Two qubits with YY coupling, and one mode with bond coupling

With Pauli matrices X, Y, Z and an untruncated oscillator a, in units of a's quantum,
H = 0.25(Z₁ + Z₂) + 0.25Y₁Y₂ + a†a + 0.4Y₁Y₂(a + a†).
Bound the ground energy E from below, by sums of squares and by constraints on the ground state's moments.

Bounds are rounded outwards (lower ones down, upper ones up). Gaps and percentages come from the printed numbers, unless stated otherwise.

H is real and commutes with Z₁Z₂ and the relabelling (2 → 1, 1 → 2). A Ritz state with up to 6 quanta gives E ≤ −0.65633236, which is S ≈ 0.0973 below the uncoupled level at −0.559. Dropping the square A†A with A = 0.4Y₁Y₂ + a leaves −0.16 + 0.25(Z₁ + Z₂) + 0.25Y₁Y₂, so E ≥ −0.7191, a gap of 0.65 S.

Any other squares A†A may be dropped too, if what remains acts on the qubits alone. Letting A combine a, a† and qubit operators of the same symmetry gives −0.6595, closing 95% of that gap. Further terms in A, the best pair first, with the runners-up in brackets:
X₁X₂a and X₁X₂a†: −0.6583, 97% closed (in their place, the pair with Y₁Y₂a would reach about −0.6583 and that with (Z₁a + Z₂a) −0.6595).

Pruned and rounded, such a certificate is H = R + Σ Qᵢⱼvᵢ†vⱼ, with Q positive semidefinite and given by its lower triangle:
v = (Z₁ + Z₂, i(X₁Y₂ + Y₁X₂), Y₁Y₂, a, a†),
Q = [0.017; −0.031, 0.066; −0.049, 0.125, 0.305; 0.021, 0.041, 0.328, 0.973; −0.021, 0.041, 0.072, 0, 0.027].
Expanding reproduces H's terms with oscillators, here up to adjoints and relabelling:
Y₁Y₂a: 0.328 + 0.072 = 0.4
a†a: 0.973 + 0.027 = 1
Z₁a: 0.021 − 0.021 = 0
iX₁Y₂a: −0.041 + 0.041 = 0
What remains is R = −0.498 + 0.124X₁X₂ + 0.126Y₁Y₂ − 0.166Z₁Z₂, whose lowest eigenvalue gives E ≥ −0.666. This short version closes 85% of the first gap.

Allowing every A that is linear in the oscillator is the same as minimizing ⟨H⟩ over moments of degree 2 with all ⟨A†A⟩ ≥ 0, and gives −0.656411. An eigenstate also has ⟨[H, O]⟩ = 0, which that optimum violates. Of the most violated cases, these four gain most, with shares from unrounded bounds:
[H, Z₁a] = 0.4iX₁Y₂ − Z₁a + 0.5iX₁Y₂a + 0.8i(X₁Y₂a² + X₁Y₂a†a) has the mean 9.1e-4. Imposed alone, it closes under 1% of what is left.
[H, X₁X₂a²] = 0.8Z₁Z₂a − 2X₁X₂a² + 0.5i(X₁Y₂a² + Y₁X₂a²) has the mean 0.0016. Imposed alone, it closes under 1% of what is left.
[H, Y₁Y₂a²] = −0.8a − 0.5i(X₁Y₂a² + Y₁X₂a²) − 2Y₁Y₂a² has the mean −0.0016. Imposed alone, it closes under 1% of what is left.
[H, iX₁Y₂a] = 0.4Z₁ + 0.5Z₁a + 0.5(X₁X₂a − Y₁Y₂a) − iX₁Y₂a + 0.8(Z₁a² + Z₁a†a) has the mean −0.0012. Imposed alone, it closes under 1% of what is left.
A ground state has ⟨O†[H, O]⟩ ≥ 0 as well, since O cannot lower its energy. One case limits the fourth moment:
O = a²: ⟨0.8Y₁Y₂a†²a + 2a†²a²⟩ ≤ 0.

In the table O runs over the products whose commutator fits the degree, and ⟨Oᵢ†[H, Oⱼ]⟩ is a positive matrix.
constraints | moments | lower bound | gap/S | time
degree 2: squares | 21 | −0.656411 | 8.1e-4 | 10 ms
and [H, O] | 21 | −0.656387 | 5.6e-4 | 10 ms
and O†[H, O] | 21 | −0.656387 | 5.6e-4 | 40 ms
degree 4: squares alone | 50 | −0.656411 | 8.1e-4 | 30 ms
and O†[H, O] for O = a² | 50 | −0.65633263 | 2.8e-6 | 30 ms
and [H, O] | 50 | −0.65633258 | 2.3e-6 | 30 ms
and O†[H, O] | 50 | −0.65633238* | 2.1e-7 | 90 ms
*Proved, but the solver was too inaccurate to tell whether these constraints give more.
Squares of degree 4 alone gain nothing, as their quartic terms cannot cancel. The solver's residuals are bounded with the ground state's ‖aᵏψ‖ ≤ 0.4ᵏ, which follows from taking those powers for O. Maximizing ⟨H⟩ under the last row's constraints gives E ≤ −0.6563323 with no trial state.

With ⟨H⟩ held below the Ritz bound, the sixth row encloses these moments of the equal mixture of ground states:
moment | first row's optimum (uncertified) | proved
⟨Z₁⟩ | −0.785 | [−0.7851, −0.7850]
⟨Y₁Y₂⟩ | −0.535 | [−0.5356, −0.5355]
⟨Y₁Y₂a⟩ | −0.256 | [−0.2559, −0.2558]
⟨a²⟩ | 0.103 | [0.1023, 0.1024]
⟨a†a⟩ | 0.075 | [0.0748, 0.0749]